A moment hierarchy for spins 1 on a polyhedron of 12 triangles, 6 quadrilaterals and 2 hexagons

All 18 sites have spin s = 1. H = Σ J Sᵢ·Sⱼ over 36 bonds:
J = 1 on the path 1–2–…–18, 1–6, 1–14, 2–4, 2–6, 2–13, 3–12, 4–6, 4–9, 5–8, 7–16, 8–10, 8–16, 10–16, 10–17, 11–18, 12–14, 12–18, 14–18, 15–18
It has 3.9×10⁸ states and 6 site symmetries. Enclose its ground-state energy E₀.

Bounds are rounded outwards (lower ones down, upper ones up). Gaps and percentages come from the printed bounds.

Luttinger–Tisza. As a matrix, J + diag(μ) ⪰ 0 for μ = 2.09 on {1,3,7,9,11,15}, 2.86 on {2,8,18}, 2.93 on {4,6,10,12,14,16} and 2.04 on {5,13,17}. Then H + ½Σ μSᵢ² is a sum of squares, and E₀ ≥ −½Σ μ s(s+1) = −½(6×2.09×2 + 3×2.86×2 + 6×2.93×2 + 3×2.04×2) ≥ −44.820. With s² instead, unentangled states have ⟨H⟩ ≥ −22.410.

Or split H into solvable pieces and their symmetry images, and add up the minima. S(A) sums the spins on the sites A:
  S₂·S(1,3,13) ≥ −1×(3 + 1) = −4; likewise S₈·S(5,7,9) and S₁₈·S(11,15,17)
  S₄·S(3,5,9) ≥ −1×(3 + 1) = −4 [6 images]
  0.5 S(2,4,6)² ≥ 0; likewise S(8,10,16)² and S(12,14,18)²
Subtract the squares' s(s+1) terms, 4.5×2 = 9. So E₀ ≥ −3×4 − 6×4 − 9 = −45. Luttinger–Tisza's optimum would make S₄·S(3,5,9) ≈ −4.16, below its minimum.

From above, couple spins of sizes a and b to c (a ⊗ b → c), step by step. In a coupled state Sᵢ acts as gᵢS(A) (projection theorem), with g = 1 at first. Joining A to B adds the energy K times the product S(A)·S(B), where K = Σ J gᵢgⱼ over the bonds between them:
  Align S(2,12) to 2: g = 1/2.
  Align S(3,13) to 2: g = 1/2.
  Align S(4,8) to 2: g = 1/2.
  Align S(5,9) to 2: g = 1/2.
  Align S(6,14) to 2: g = 1/2.
  Align S(7,15) to 2: g = 1/2.
  Align S(10,18) to 2: g = 1/2.
  Align S(11,17) to 2: g = 1/2.
  S(2,12) with S(3,13), 2 ⊗ 2 → 0: product (0 − 6 − 6)/2 = −6, K = 4×1×(1/2)×(1/2) = 1, energy −6.
  S₁ with S(6,14), 1 ⊗ 2 → 1: product (2 − 2 − 6)/2 = −3, K = 2×1×(1/2) = 1, energy −3; g scales by (2 − 3)/2 = −1/2 and 3/2.
  S(10,18) with S(11,17), 2 ⊗ 2 → 0: product (0 − 6 − 6)/2 = −6, K = 4×1×(1/2)×(1/2) = 1, energy −6.
  S(4,8) with S(5,9), 2 ⊗ 2 → 0: product (0 − 6 − 6)/2 = −6, K = 4×1×(1/2)×(1/2) = 1, energy −6.
  S(1,6,14) with S(7,15), 1 ⊗ 2 → 1: product (2 − 2 − 6)/2 = −3, K = 2×1×(1/2)×(3/4) = 0.75, energy −2.25; g scales by (2 − 3)/2 = −1/2 and 3/2.
  S(1,6,7,14,15) with S₁₆, 1 ⊗ 1 → 0: product (0 − 2 − 2)/2 = −2, K = 2×1×(3/4) = 1.5, energy −3.
So E₀ ≤ −3×6 − 2×3 − 2.25 = −26.25, with S = 0.

Matrix-product states of spin 0 keeping 10, 30, 100 and 300 multiplets (12 s) certify E₀ ≤ −27.172, −28.786, −29.708 and −29.767. From below, minimize ⟨H⟩ over moments that obey ⟨O†O⟩ ≥ 0 for O in a growing span of operators, and two commutator conditions that any ground state meets. Quadratics are Sᵢ·Sⱼ, Sᵢ×Sⱼ and the symmetric traceless tensors SᵢᵃSⱼᵇ (also with i = j). Gaps are relative to the best trial energy, −29.767:
  the identity and the 18 spins, which is Luttinger–Tisza with the best μ (29 moments, <0.1 s): E₀ ≥ −44.678, gap 50%
  + quadratics on the 36 bonds (430 moments, 0.3 s): E₀ ≥ −31.908, gap 7.2%
  + quadratics on 96 pairs within distance 2 (1702 moments, 5 s): E₀ ≥ −31.293, gap 5.1%
  + quadratics on all 153 pairs (2042 moments, 17 s): E₀ ≥ −31.178, gap 4.7%
  + ⟨[H, Sᵢ·Sⱼ×Sₖ]⟩ = 0 (2042 moments, 13 s): E₀ ≥ −31.150, gap 4.6%
  + ⟨[O†, [H, O]]⟩ ≥ 0 (2042 moments, 50 s): E₀ ≥ −30.985, gap 4.1%
So −1.7214 ≤ E₀/18 ≤ −1.6537. Entanglement gains at least −22.41 + 29.767 = 7.357, and the enclosure's width, 1.218, is 17% of that.

The quadratics gain 13.5 in reaching −31.178. That bound falls to −32.241 (8% of the gain lost) without Sᵢ·Sⱼ, falls to −37.636 (48% of the gain lost) without Sᵢ×Sⱼ and falls to −31.190 (under 1% of the gain lost) without the tensors.

Uncertified mean ⟨Sᵢ·Sⱼ⟩ in the last relaxation (trial state in brackets), for 51 of the 153 pairs:
  distance 1: −0.823 (−0.767) on 6 pairs like 1–2, −0.793 (−0.719) on 6 pairs like 1–6, −1.427 (−1.446) on 6 pairs like 1–14, −0.380 (−0.337) on 6 pairs like 2–4, −1.454 (−1.494) on 3 pairs like 2–13, −0.837 (−0.741) on 6 pairs like 4–5, −0.354 (−0.410) on 3 pairs like 4–6
  distance 2: −0.142 (−0.236) on 3 pairs like 1–3
  distance 3: −0.036 (0.014) on 6 pairs like 1–8
  distance 4: 0.568 (0.570) on 6 pairs like 1–10
The pieces' gap of 51% arises as the trial state's unrounded correlations give S₂·S(1,3,13) ≈ −3.03 against −4, S₄·S(3,5,9) ≈ −2.9 against −4 and 0.5 S(2,4,6)² ≈ 1.9 against 0.

With ⟨H⟩ at most the trial energy, quadratics and commutators certify that in any ground state ⟨Sᵢ·Sⱼ⟩, averaged over the 6 pairs like 2–4, is in [−0.835, 0.27], which leaves its sign open. Likewise S(S+1) ≤ 12.4, so the total spin is at most 3.